Ground-space overlaps and the gap of a 4-state chain with a matrix-product ground state

On an infinite chain with the states |0⟩, |1⟩, |2⟩, |3⟩, Ω has amplitudes ⋯A(s₁)A(s₂)⋯, where
A(0) = [[0,1], [0,0]]
A(1) = [[0,1], [1,0]]
A(2) = [[0,0], [0,1]]
A(3) = [[1,0], [0,0]]
In H = Σhᵢ, each h projects 2 adjacent sites on the kernel of their density matrix in Ω. Bound the bulk gap Δ.

All bounds are rounded outwards (lower ones down, upper ones up). Percentages come from the printed bounds.

The entries of A(s₁)A(s₂) give the 2-site states that occur in Ω:
(1,1): |01⟩ + |11⟩ + |33⟩
(1,2): |02⟩ + |12⟩ + |30⟩ + |31⟩
(2,1): |13⟩ + |21⟩
(2,2): |10⟩ + |11⟩ + |22⟩
They span 4 of 16 dimensions. Products of length 1 span all 2×2 matrices and 2 sites have exactly 4 zero-energy states. So on any longer stretch those differ only by their end indices, and Ω is the infinite chain's only one.

Lower bounds. Let εₘ be the least nonzero level of m consecutive terms with open ends. Terms more than 1 apart commute, so their products are ≥ 0, and ‖h‖ ≤ 1. Squaring the block and adding its translates, as Knabe did, then gives Δ ≥ (mεₘ − 1)/(m − 1). A semidefinite program also finds a γ for which H² − γH splits into positive m-term pieces and positive distant products, so Δ ≥ γ.
m | largest matrix | εₘ ≥ | Knabe | unknowns in the program | γ | seconds
2 | 18 | 0.6464 | 0.2928 | 18 | 0.292893 | 0.03
3 | 69 | 1/2 | 1/4 | – | not run | <0.01
4 | 249 | 0.4279 | 0.2372 | – | not run | 0.05
5 | 920 | 0.3876 | 0.2345 | – | not run | 2

The transfer map E(X) = ΣA(s)XA(s)ᵀ is [[1,2], [1,1]] on X₁₁,X₂₂ and [[0,1], [1,0]] on X₁₂,X₂₁. From (x + 1)(x − 1)(x² − 2x − 1) = 0 its top eigenvalue is λ = 1 + √2, with left eigenvector L = diag(1, 1.414) and right R = diag(1, 0.7071). The next in modulus is 1, so the correlation length is 1.13.

Inner products of n-site ground states are entries of Eⁿ, here block by block:
E²: [[3,4], [2,3]]; [[1,0], [0,1]]
E³: [[7,10], [5,7]]; [[0,1], [1,0]]
E⁴: [[17,24], [12,17]]; [[1,0], [0,1]]
E⁵: [[41,58], [29,41]]; [[0,1], [1,0]]
They fix δ = ‖G_XY G_YZ − G_XYZ‖, where G projects on the zero-energy states of adjacent stretches X, Y, Z. Following Fannes, Nachtergaele and Werner, cover the chain by blocks XY of m terms, s = |X| = |Z| sites apart. Each is at least εₘ(1 − G), and those projectors add up to an operator with gap at least 1 − 2δ. Averaging over the s placements gives Δ ≥ (s/m)εₘ(1 − 2δ):
2+1+2 sites: δ² = 8/49, δ ≤ 0.405, Δ ≥ (2/2)·0.6464·0.19 ≥ 0.122
2+2+2 sites: δ² = 1/36, δ ≤ 0.167, Δ ≥ (2/3)·1/2·0.666 ≥ 0.222
3+2+3 sites: δ² = 49/1681, δ ≤ 0.171, Δ ≥ (3/4)·0.4279·0.658 ≥ 0.211
3+3+3 sites: δ² = 1/200, δ ≤ 0.0708, Δ ≥ (3/5)·0.3876·0.8584 ≥ 0.199
Nachtergaele's martingale method instead sorts an excitation by the leftmost site Z at which it leaves the ground space. If YZ has n sites and m terms, X is infinite and δ√n < 1, then Δ ≥ εₘ(1 − δ√n)²/m:
∞+2+1 sites: δ ≤ 0.157, δ√3 ≤ 0.272, Δ ≥ 0.6464·0.728²/2 ≥ 0.171
∞+3+1 sites: δ ≤ 0.0648, δ√4 ≤ 0.13, Δ ≥ 1/2·0.87²/3 ≥ 0.126
∞+4+1 sites: δ ≤ 0.0268, δ√5 ≤ 0.06, Δ ≥ 0.4279·0.94²/4 ≥ 0.0945
∞+5+1 sites: δ ≤ 0.0111, δ√6 ≤ 0.028, Δ ≥ 0.3876·0.972²/5 ≥ 0.0732

One site has density matrix [[0.146,0.146,0,0], [0.146,0.439,0,0], [0,0,0.207,0], [0,0,0,0.207]], whose diagonal entries add up to 1 before rounding. A single mode Σₓe^(ikx)(Oₓ − ⟨O⟩)Ω is orthogonal to Ω, so Δ is at most its energy f/S, where f and S are the Fourier sums over all x of ⟨O₀†HOₓ⟩ and of the connected Cₓ = ⟨O₀†Oₓ⟩. Cₓ and S come from unrounded values. The 9 best distinct bounds from the |s⟩⟨t|, with k the best multiple of π/2 or π/3 for each O:
O | ⟨O⟩ | C₀, C₁, C₂ | f | k | S | Δ ≤
|0⟩⟨0| | 0.146 | 0.125, −0.0214, 0.00368 | 0.1982 − 0.03033 cos k | π | 0.1768 | 1.30
|0⟩⟨1| | 0.146 | 0.418, −0.0214, 0.00368 | 0.720 + 0.0126 cos k | π | 0.470 | 1.51
|0⟩⟨2| | 0 | 0.207, 0, 0 | 0.3245 | 0 | 0.2071 | 1.57
|1⟩⟨0| | 0.146 | 0.125, −0.0214, 0.00368 | 0.177 − 0.0303 cos k | π | 0.177 | 1.18
|1⟩⟨1| | 0.439 | 0.246, −0.0214, 0.00368 | 0.405 − 0.0659 cos k | π | 0.298 | 1.59
|1⟩⟨2| | 0 | 0.207, 0, 0.0355 | 0.2058 | 0 | 0.2929 | 0.703
|2⟩⟨0| | 0 | 0.146, 0, 0 | 0.2058 | 0 | 0.1464 | 1.41
|2⟩⟨1| | 0 | 0.439, 0, 0.0355 | 0.617 | 0 | 0.525 | 1.18
|2⟩⟨2| | 0.207 | 0.164, 0.0429, −0.00736 | 0.2286 + 0.1072 cos k | π/2 | 0.1785 | 1.29
Optimizing a plane wave of one tensor that replaces the A's on 1, 2, 3, 4 sites (12, 48, 192, 768 parameters, 2 s) gives Δ ≤ 0.292894, 0.292894, 0.292894, 0.292894 at k = 0.

So 0.292893 ≤ Δ ≤ 0.292894, a width of under 0.001% of the upper bound. Overlapping blocks reach 76% of the upper bound, and the martingale method 58%.